3-state Potts model on the diamond lattice, with J₁, J₂, J₃, J₄ and J₅

The infinite diamond lattice has sites (0,0,0), (1,1,1), repeated with periods (2,2,0), (2,0,2) and (0,2,2), with metric R² = x² + y² + z². Each site has one of 3 colours s, and H = Σ J δ(sᵢ, sⱼ), counting each pair once, with couplings labelled by symmetry class.

class | R² | example | pairs per site
1 | 3 | (0,0,0) to (1,1,1) | 2
2 | 8 | (0,0,0) to (2,2,0) | 6
3 | 11 | (0,0,0) to (−3,1,1) | 6
4 | 16 | (0,0,0) to (4,0,0) | 3
5 | 19 | (0,0,0) to (3,3,1) | 6

Bound the ground-state energy per site, E₀, for (J₁, J₂, J₃, J₄, J₅) = (6, 2, 1, −1, −1), (4, 1, 1, −1, 1) and (8, 2, −2, −1, 1).

With spatial averages P = ⟨δ(sᵢ, sⱼ)⟩, the energy per site is E = 2J₁P₁ + 6J₂P₂ + 6J₃P₃ + 3J₄P₄ + 6J₅P₅. An inequality that holds in every state of a small cluster can be averaged over all the cluster's symmetry images. That makes it a linear constraint on these moments in any configuration, periodic or not. Below, a, b, c, … are the values on a cluster's sites, in order, and brackets give the classes of their pairs. Each step adds a constraint that the last optimum violates, and minimizes E again. The steps were picked from a wider search, with the final certificate known.

For (6, 2, 1, −1, −1), E = 12P₁ + 12P₂ + 6P₃ − 3P₄ − 6P₅. Term by term, E ≥ −9 at the moments (P₁, P₂, P₃, P₄, P₅) = (0, 0, 0, 1, 1).
On the triangle a (0,0,0), b (4,0,0), c (1,−3,1) [ac in class 3; ab in 4; bc in 5], weights 1, −1, 1 give ⟨Σ N²⟩ = 3 + 2P₃ − 2P₄ − 2P₅ ≥ 1, or L₁ = 1 + P₃ − P₄ − P₅ ≥ 0. Here N is the total weight of the sites of one colour, and 3 integers with a given sum have the least Σ N² when as equal as possible. It was −1 at the last optimum; now linear programming gives E ≥ −6 at (0, 0, 0, 0, 1).
On the triangle a (2,−2,0), b (0,0,0), c (3,1,3) [ab in 2; ac, bc in 5], weights 1, 1, −1 give ⟨Σ N²⟩ = 3 + 2P₂ − 4P₅ ≥ 1, or L₂ = 1 + P₂ − 2P₅ ≥ 0. It was −1; now E ≥ −9/2 at (0, 0, 0, 1/2, 1/2).
On the tetrahedron a (−1,1,−1), b (0,0,0), c (2,2,0), d (1,1,1) [ab, bd, cd in 1; ad, bc in 2; ac in 3], unit weights give ⟨Σ N²⟩ = 4 + 6P₁ + 4P₂ + 2P₃ ≥ 4+1+1, or L₃ = −1 + 3P₁ + 2P₂ + P₃ ≥ 0. It was −1; now E ≥ −1 at (1/6, 0, 1/2, 1, 1/2).
On the tetrahedron a (0,0,0), b (−2,2,0), c (−2,0,2), d (1,3,3) [ab, ac, bc in 2; ad, bd, cd in 5], weights 1, 1, 1, −1 give ⟨Σ N²⟩ = 4 + 6P₂ − 6P₅ ≥ 1+1, or L₄ = 1 + 3P₂ − 3P₅ ≥ 0. It was −1/2; now E ≥ −1/3 at (0, 2/9, 5/9, 1, 5/9).
On the tetrahedron a (0,0,0), b (2,2,0), c (1,1,1), d (2,0,2) [ac, bc, cd in 1; ab, ad, bd in 2], unit weights give ⟨Σ N²⟩ = 4 + 6P₁ + 6P₂ ≥ 4+1+1, or L₅ = −1 + 3P₁ + 3P₂ ≥ 0. It was −1/3; now E ≥ 0 at (0, 1/3, 1/3, 2/3, 2/3).
The certificate is E = 3L₁ + 3L₃ + L₄ + L₅, in which no term is negative. From above, a search of periodic cells suggests colour 1 where z ≡ 0 mod 3; colour 2 for 1; otherwise colour 3 (6-site cell). Per cell 0 of 12, 12 of 36, 12 of 36, 12 of 18 and 24 of 36 pairs are alike, which matches the optimum, so E₀ = 0.
Relative to the ordering energy (a uniformly random configuration’s energy minus this one’s), 7, the gap went 129%, 86%, 64%, 14%, 4.8%, 0, and dropping one constraint reopens it to 24% (L₁), 14% (L₃), 7.1% (L₄) or 4.8% (L₅). For general couplings the multipliers are −3J₄ on L₁, 6J₃ + 3J₄ on L₃, J₄ − 2J₅ on L₄, 2J₂ − 4J₃ − 3J₄ + 2J₅ on L₅ and 2J₁ − 6J₂ − 6J₃ − 6J₅ on P₁. Varying J₃ alone, the proof holds for 1/2 ≤ J₃ ≤ 1.

For (4, 1, 1, −1, 1), E = 8P₁ + 6P₂ + 6P₃ − 3P₄ + 6P₅. With L₁ to L₅, E ≥ −1/3 at (1/3, 0, 0, 1, 0).
On the tetrahedron a (0,0,0), b (2,2,0), c (3,−1,1), d (1,−1,3) [ab, cd in 2; ac, ad, bc in 3; bd in 5], unit weights give ⟨Σ N²⟩ = 4 + 4P₂ + 6P₃ + 2P₅ ≥ 4+1+1, or L₆ = −1 + 2P₂ + 3P₃ + P₅ ≥ 0. It was −1; now E ≥ 0 at (0, 1/2, 0, 1, 0).
On a (1,−1,−1), b (−1,1,−1), c (0,0,0), d (2,2,0), e (−1,−1,1), f (2,0,2), g (0,2,2) [ac, bc, ce in 1; ab, ae, be, cd, cf, cg, df, dg, fg in 2; ad, af, bd, bg, ef, eg in 3; ag, bf, de in 5], unit weights give ⟨Σ N²⟩ = 7 + 6P₁ + 18P₂ + 12P₃ + 6P₅ ≥ 9+4+4, or L₇ = −5 + 3P₁ + 9P₂ + 6P₃ + 3P₅ ≥ 0. It was −1/2; now E ≥ 1/3 at (0, 5/9, 0, 1, 0).
On a (1,−1,−1), b (0,0,0), c (2,2,0), d (−1,−1,1), e (1,1,1), f (2,0,2), with [ab] for δ(a, b), add these lines, whose means follow the arrows:
  2([ab] + [bd] + [be] + [ce] + [ef]) → 10P₁
  [ad] + [ae] + [bc] + [bf] + [cf] + [de] → 6P₂
  2([ac] + [af] + [df]) → 6P₃
  2[cd] → 2P₅
Over 3⁶ states the least sum is 4, so L₈ = −2 + 5P₁ + 3P₂ + 3P₃ + P₅ ≥ 0. It was −1/3; now E ≥ 5/6 at (1/12, 19/36, 0, 1, 0).
On the octahedron a (3,1,−1), b (1,3,−1), c (0,0,0), d (3,3,1), e (2,0,2), f (0,2,2), add:
  [ab] + [ad] + [bd] + [ce] + [cf] + [ef] → 6P₂
  2([ac] + [ae] + [bc] + [bf] + [de] + [df]) → 12P₃
  2([af] + [be] + [cd]) → 6P₅
Over 3⁶ states the least sum is 4, so L₉ = −2 + 3P₂ + 6P₃ + 3P₅ ≥ 0. It was −5/12; now E ≥ 15/17 at (1/17, 8/17, 5/51, 1, 0).
On (0,0,0), (4,0,0), (1,1,1) [ac in 1; bc in 3; ab in 4], weights 1, −1, 1 give ⟨Σ N²⟩ = 3 + 2P₁ − 2P₃ − 2P₄ ≥ 1, or L₁₀ = 1 + P₁ − P₃ − P₄ ≥ 0. It was −2/51; now E ≥ 1 at (0, 2/3, 0, 1, 0).
The certificate is E − 1 = L₈ + L₉ + 3L₁₀ + 2P₅. Take colour 1 where y ≡ 0 mod 4; colour 2 for 2; otherwise colour 3 (4-site cell). Per cell 0 of 8, 16 of 24, 0 of 24, 12 of 12 and 0 of 24 pairs are alike, which matches the optimum, so E₀ = 1.
Relative to the ordering energy, 23/3 − 1 = 20/3, the gap went 20%, 15%, 10%, 2.5%, 1.8%, 0, and dropping one constraint reopens it to 3.8% (L₈), 2.5% (L₉) or 1.8% (L₁₀). For general couplings the multipliers are J₁ − 6J₂ + 3J₃ on L₈, 8J₂ − J₁ − 3J₃ on L₉, 30J₂ − 3J₁ − 15J₃ on L₁₀, 3J₁ − 30J₂ + 15J₃ − 3J₄ on (1 − P₄) and 2J₁ − 18J₂ + 6J₃ + 6J₅ on P₅. Varying J₃ alone, the proof holds for 1 ≤ J₃ ≤ 6/5.

For (8, 2, −2, −1, 1), E = 16P₁ + 12P₂ − 12P₃ − 3P₄ + 6P₅. With L₁ to L₁₀, E ≥ −8 at (0, 1/3, 1, 0, 0).
On (0,0,0), (2,2,0), (3,−1,1) [ab in 2; ac, bc in 3], weights 1, 1, −1 give ⟨Σ N²⟩ = 3 + 2P₂ − 4P₃ ≥ 1, or L₁₁ = 1 + P₂ − 2P₃ ≥ 0. It was −2/3; now E ≥ −5 at (0, 1/3, 2/3, 1/3, 0).
On a (0,0,0), b (4,0,0), c (2,2,0), d (3,−1,1), e (1,1,1), f (3,3,1) [ae, bd, ce, cf in 1; ac, bc, de, ef in 2; ad, be, bf, cd in 3; ab, df in 4; af in 5], weights 1, −1, 1, −1, 1, 1 give ⟨Σ N²⟩ = 6 + 8P₁ − 8P₃ − 4P₄ + 2P₅ ≥ 1+1, or L₁₂ = 2 + 4P₁ − 4P₃ − 2P₄ + P₅ ≥ 0. It was −4/3; now E ≥ −26/9 at (1/9, 2/9, 11/18, 0, 0).
On a (−1,1,−1), b (1,3,−1), c (0,0,0), d (2,2,0), e (−1,−1,1), f (1,1,1), g (3,3,1), k (2,0,2), l (0,2,2), m (1,−1,3), o (3,1,3), add:
  4([cf] + [df] + [fk]) + 2[fl] + [ac] + [bd] + [ce] + [dg] + [km] + [ko] → 20P₁
  2([cd] + [ck] + [cl] + [dk] + [dl] + [kl]) + [ab] + [ae] + [af] + [bf] + [bg] + [ef] + [em] + [fg] + [fm] + [fo] + [go] + [mo] → 24P₂
  −([al] + [bl] + [el] + [gl] + [lm] + [lo]) → −6P₃
  [ak] + [bk] + [cg] + [co] + [de] + [dm] → 6P₅
Over 3¹¹ states the least sum is 6, so L₁₃ = −3 + 10P₁ + 12P₂ − 3P₃ + 3P₅ ≥ 0. It was −19/18; now E ≥ −60/31 at (9/62, 9/31, 20/31, 0, 0).
On a (2,0,−2), b (1,−1,−1), c (3,1,−1), d (2,−2,0), e (0,0,0), f (4,0,0), g (2,2,0), k (3,−1,1), l (1,1,1), m (2,0,2), o (0,2,2), add:
  5[lo] + [ab] + [ac] + [bd] + [be] + [cf] + [cg] + [dk] + [el] + [fk] + [gl] + [km] + [lm] → 17P₁
  2([bc] + [bk] + [bl] + [ck] + [cl] + [kl]) + [ad] + [ae] + [af] + [ag] + [de] + [df] + [dm] + [eg] + [em] + [fg] + [fm] + [gm] → 24P₂
  −2([ak] + [al] + [bf] + [bg] + [bm] + [cd] + [ce] + [cm] + [dl] + [ek] + [fl] + [gk]) → −24P₃
  [am] + [dg] + [ef] → 3P₄
  5([bo] + [co] + [ko]) → 15P₅
Over 3¹¹ states the least sum is −3, so L₁₄ = 3 + 17P₁ + 24P₂ − 24P₃ + 3P₄ + 15P₅ ≥ 0. It was −189/62; now E ≥ −165/101 at (36/101, 9/101, 55/101, 63/101, 0).
On the sites of L₁, weights −1, 1, 1 give ⟨Σ N²⟩ = 3 − 2P₃ − 2P₄ + 2P₅ ≥ 1, or L₁₅ = 1 − P₃ − P₄ + P₅ ≥ 0. It was −17/101; now E ≥ −8/5 at (4/15, 29/180, 8/15, 7/15, 0).
On a (−1,1,−1), b (0,0,0), c (−2,2,0), d (2,2,0), e (−1,−1,1), f (1,1,1), g (−1,3,1), k (−2,0,2), l (2,0,2), m (0,2,2), o (−1,1,3), add:
  2([bf] + [df] + [fl] + [fm]) + [ab] + [ac] + [be] + [cg] + [ek] + [gm] + [ko] + [mo] → 16P₁
  2([ag] + [eo]) + [af] + [bd] + [bl] + [dm] + [ef] + [fg] + [fo] + [lm] − ([ae] + [bc] + [bk] + [cm] + [go] + [km]) → 6P₂
  −([ad] + [dg] + [el] + [lo]) − 2([ak] + [ce] + [cf] + [co] + [fk] + [gk]) → −16P₃
  −2([ao] + [cd] + [eg] + [kl]) → −8P₄
  2([al] + [de] + [do] + [gl]) → 8P₅
Over 3¹¹ states the least sum is −6, so L₁₆ = 3 + 8P₁ + 3P₂ − 8P₃ − 4P₄ + 4P₅ ≥ 0. It was −31/60; now E ≥ −603/394 at (69/394, 41/197, 119/197, 93/394, 37/197).
On the sites of L₁₄, add:
  3[lo] + [ab] + [ac] + [bd] + [be] + [cf] + [cg] + [dk] + [el] + [fk] + [gl] + [km] + [lm] → 15P₁
  [ad] + [ae] + [af] + [ag] + [bc] + [bk] + [bl] + [ck] + [cl] + [de] + [df] + [dm] + [eg] + [em] + [fg] + [fm] + [gm] + [kl] → 18P₂
  −2([ak] + [al] + [bf] + [bg] + [bm] + [cd] + [ce] + [cm] + [dl] + [ek] + [fl] + [gk]) → −24P₃
  3([bo] + [co] + [ko]) → 9P₅
Over 3¹¹ states the least sum is −6, so L₁₇ = 2 + 5P₁ + 6P₂ − 8P₃ + 3P₅ ≥ 0. It was −57/394; now E ≥ −441/289 at (36/289, 75/289, 163/289, 3/17, 32/289).
The certificate is E + 441/289 = (402/289)L₁₂ + (12/17)L₁₃ + (35/289)L₁₄ + (42/289)L₁₆ + (9/289)L₁₇. Take colour 1 at (0,0,0), (1,5,1); colour 2 at (2,2,0), (1,3,3); otherwise colour 3, with periods (2,0,2), (2,4,−2), (−2,4,2) (8-site cell). Per cell 2 of 16, 16 of 48, 30 of 48, 0 of 24 and 6 of 48 pairs are alike, and the moments are (1/8, 1/3, 5/8, 0, 1/8), so −441/289 ≤ E₀ ≤ −3/4. The gap, (402/289)·(1/8) + (12/17)·(3/4) + (42/289)·(1/2) = 897/1156, comes from L₁₂ = 1/8, L₁₃ = 3/4 and L₁₆ = 1/2. The search did not close it.
Relative to the ordering energy, 19/3 + 3/4 = 85/12, the gap went 102%, 60%, 30%, 17%, 12%, 12%, 11%, 11%, and dropping one constraint widens it to 15% (L₁₂), 15% (L₁₃), 12% (L₁₄) or 12% (L₁₆). Dropping another loses only 0.064% (L₁₇) of that energy. The simpler choice of colour 1 where z ≡ 0 mod 3; colour 2 for 1; otherwise colour 3 (6-site cell) has moments (0, 1/3, 1/3, 2/3, 2/3), so the certificate's nonzero terms are L₁₃ = 2, L₁₄ = 15, L₁₆ = 4/3 and L₁₇ = 10/3, and it lies (12/17)·2 + (35/289)·15 + (42/289)·(4/3) + (9/289)·(10/3) = 1019/289 above the lower bound.

The searches whose results were kept took 2 s.